One proton and three neutrons in the 0f7/2 shell with a delta force: bounds on the lowest I = 4, T = 1 level

One proton and three neutrons occupy one j = 7/2 orbit, a finite basis of 16 states, as in the simplest model of ⁴⁴Sc on a ⁴⁰Ca core. In MeV,
H = −2 n₀ − 1.05 n₁ − 0.48 n₂ − 0.49 n₃ − 0.23 n₄ − 0.47 n₅ − 0.12 n₆ − 0.82 n₇,
where n_J counts the pairs of angular momentum J = 0, …, 7 (isospin 1 for even J, 0 for odd). The pair energies are those of an attractive contact force, scaled and rounded. Bound E, the lowest of the four levels with total spin I = 4 and isospin T = 1.

Bounds are rounded outwards (lower ones down, upper ones up), and the certificate's collected terms down. Gaps and percentages come from the printed numbers.

⟨H⟩ depends only on the mean n_J ≥ 0, so minimizing it under any conditions that every state obeys bounds E from below. There are 4·3/2 = 6 pairs, so E ≥ 6·(−2) = −12. Written as a sum over pairs, T² fixes Y = n₀ + n₂ + n₄ + n₆ at T(T + 1)/2 + 3·4·2/8 = 4. Likewise I² fixes X = 2 n₁ + 6 n₂ + 12 n₃ + 20 n₄ + 30 n₅ + 42 n₆ + 56 n₇ at I(I + 1) + 4·2·j(j + 1) = 20 + 126 = 146. These sum rules give −8.12, at n₀ = 67/21, n₆ = 17/21 and n₇ = 2.

The square of the rank-k multipole operator (k = 2, …, 7) can't be negative. Recoupled into pairs, it is G_k = 4 + 2 Σ R_k(J) n_J ≥ 0, with R_k(J) = −8(−1)^J{7/2 7/2 J; 7/2 7/2 k} (a 6j symbol). The isovector one (k ≥ 1) is G′_k = 12 + 2 (Σ_(J even) − 3 Σ_(J odd)) R_k(J) n_J ≥ 0. The SO(5) quasi-spin Casimir gives n₀ = [(4 − v)(18 − v)/4 + t(t + 1) − 2]/8 at seniority v and reduced isospin t. State counting allows (v, t) = (2, 1) and (4, 1), with n₀ = 1 and 0, so n₀ ≤ 1.

Of these 14 inequalities the minimum violates five. Each step imposes the violated one that raises the bound most. Only the closest runners-up are named, and bounds come from the unrounded minima.
1. Imposing n₀ ≤ 1 gives E ≥ −4.92, at n₀ = 1, n₂ = 23/9, n₆ = 4/9 and n₇ = 2. In its place, G₇ (which was −2.4) would give −6.86, G₅ (which was −2.5) would give −7.00 and G₃ (which was −2.4) would give −7.27.
2. G′₁ = 12 − (126 n₀ − 354 n₁ + 102 n₂ − 234 n₃ + 46 n₄ − 18 n₅ − 42 n₆ + 294 n₇)/63 is −3.17 there. Imposing G′₁ ≥ 0 gives E ≥ −4.85, at n₀ = 1, n₁ ≈ 0.231, n₂ = 53/24, n₆ = 19/24 and n₇ ≈ 1.77. In its place, G₇ (which was −0.39) would give −4.88.
Now all 14 hold. For a certificate, subtract the conditions with rounded multipliers, collect terms, and give all 6 pairs the lowest coefficient:
H ≥ H − 1.46 (1 − n₀) − 0.0226 G′₁ − 0.699 (Y − 4) − 0.00856 (X − 146)
≥ 2.314 − 1.194 n₀ − 1.195 n₁ − 1.194 n₂ − 0.677 n₃ − 1.084 n₄ − 0.734 n₅ − 1.194 n₆ − 1.194 n₇
≥ 2.314 − 6·1.195 ≥ −4.86. The unrounded certificate, which isn't printed, proves the stronger −4.85.
Leaving out one group at a time, the linear program falls to −6.13 without seniority and to −4.88 without the G′_k, and can spare the even-rank G_k or the odd-rank G_k.

Trial states in this sector bound E from above. One of greatest G₂, with n_J ≈ 0.79, 0.30, 0.79, 0.52, 1.31, 0.17, 1.11, 1.01, gives E ≤ −3.86. The best I = 4, T = 1 vector in 28 determinants (10 ms), with n_J ≈ 0.96, 0.24, 0.49, 0.43, 1.59, 0.35, 0.96, 0.98, gives E ≤ −4.07. The best vector's excess of 0.79 MeV over −4.86 comes from the certificate's terms (multiplier times value in the unrounded state), led by 0.518·0.432 for n₃ (28%), 0.111·1.59 for n₄ (22%), 0.0226·7.23 for G′₁ (21%), 0.461·0.345 for n₅ (20%) and 1.46·0.0382 for (1 − n₀) (7%). The other 2% is rounding and smaller terms.

For O of the form a†a†a† (T1) or a†a†a (T2), the three-body terms of O†O + OO† ≥ 0 cancel, which leaves 37 matrix conditions on the n_J, of size ≤ 8. Step 2 violates six, above all T2 at rank 7/2 and isospin 1/2. That one implies −66 n₀ + 289 n₁ − 25 n₂ + 150 n₃ + 26 n₄ + 46 n₅ + 52 n₆ − 35 n₇ ≥ 0, where step 2 has −75, and this cut alone gives −4.80. With all 37, a minimum (uncertified) has n_J ≈ 1.00, 0.44, 1.80, 0.00, 0.15, 0.00, 1.05, 1.56.
conditions | E ≥ | gap | time
sum rules | −8.12 | 255% | <1 ms
linear program | −4.85 | 49% | 1 ms
+ T1 | −4.85 | 49% | 20 ms
+ T2 | −4.77 | 44% | 40 ms
Gaps to the upper bound are shares of the 1.59 MeV of binding below −2.48, the mean energy of all T = 1 states. So −4.77 ≤ E ≤ −4.07 MeV, with the lower bound from the T2 row, whose own certificate isn't printed.

Adding ⟨H⟩ ≤ −4.07 and extremizing each n_J encloses its mean in the true lowest state.
J | linear program | + T1, T2
0 | 0.46 to 1.00 | 0.51 to 1.00
1 | 0.00 to 1.37 | 0.00 to 1.03
2 | 0.00 to 2.84 | 0.00 to 2.48
3 | 0.00 to 1.11 | 0.00 to 1.10
4 | 0.00 to 3.04 | 0.00 to 2.70
5 | 0.00 to 1.40 | 0.00 to 1.32
6 | 0.00 to 2.28 | 0.01 to 2.05
7 | 0.35 to 1.77 | 0.46 to 1.60
An average state of this isospin has n₀ = 1/7, so the lowest one has at least 3.5 times as many J = 0 pairs.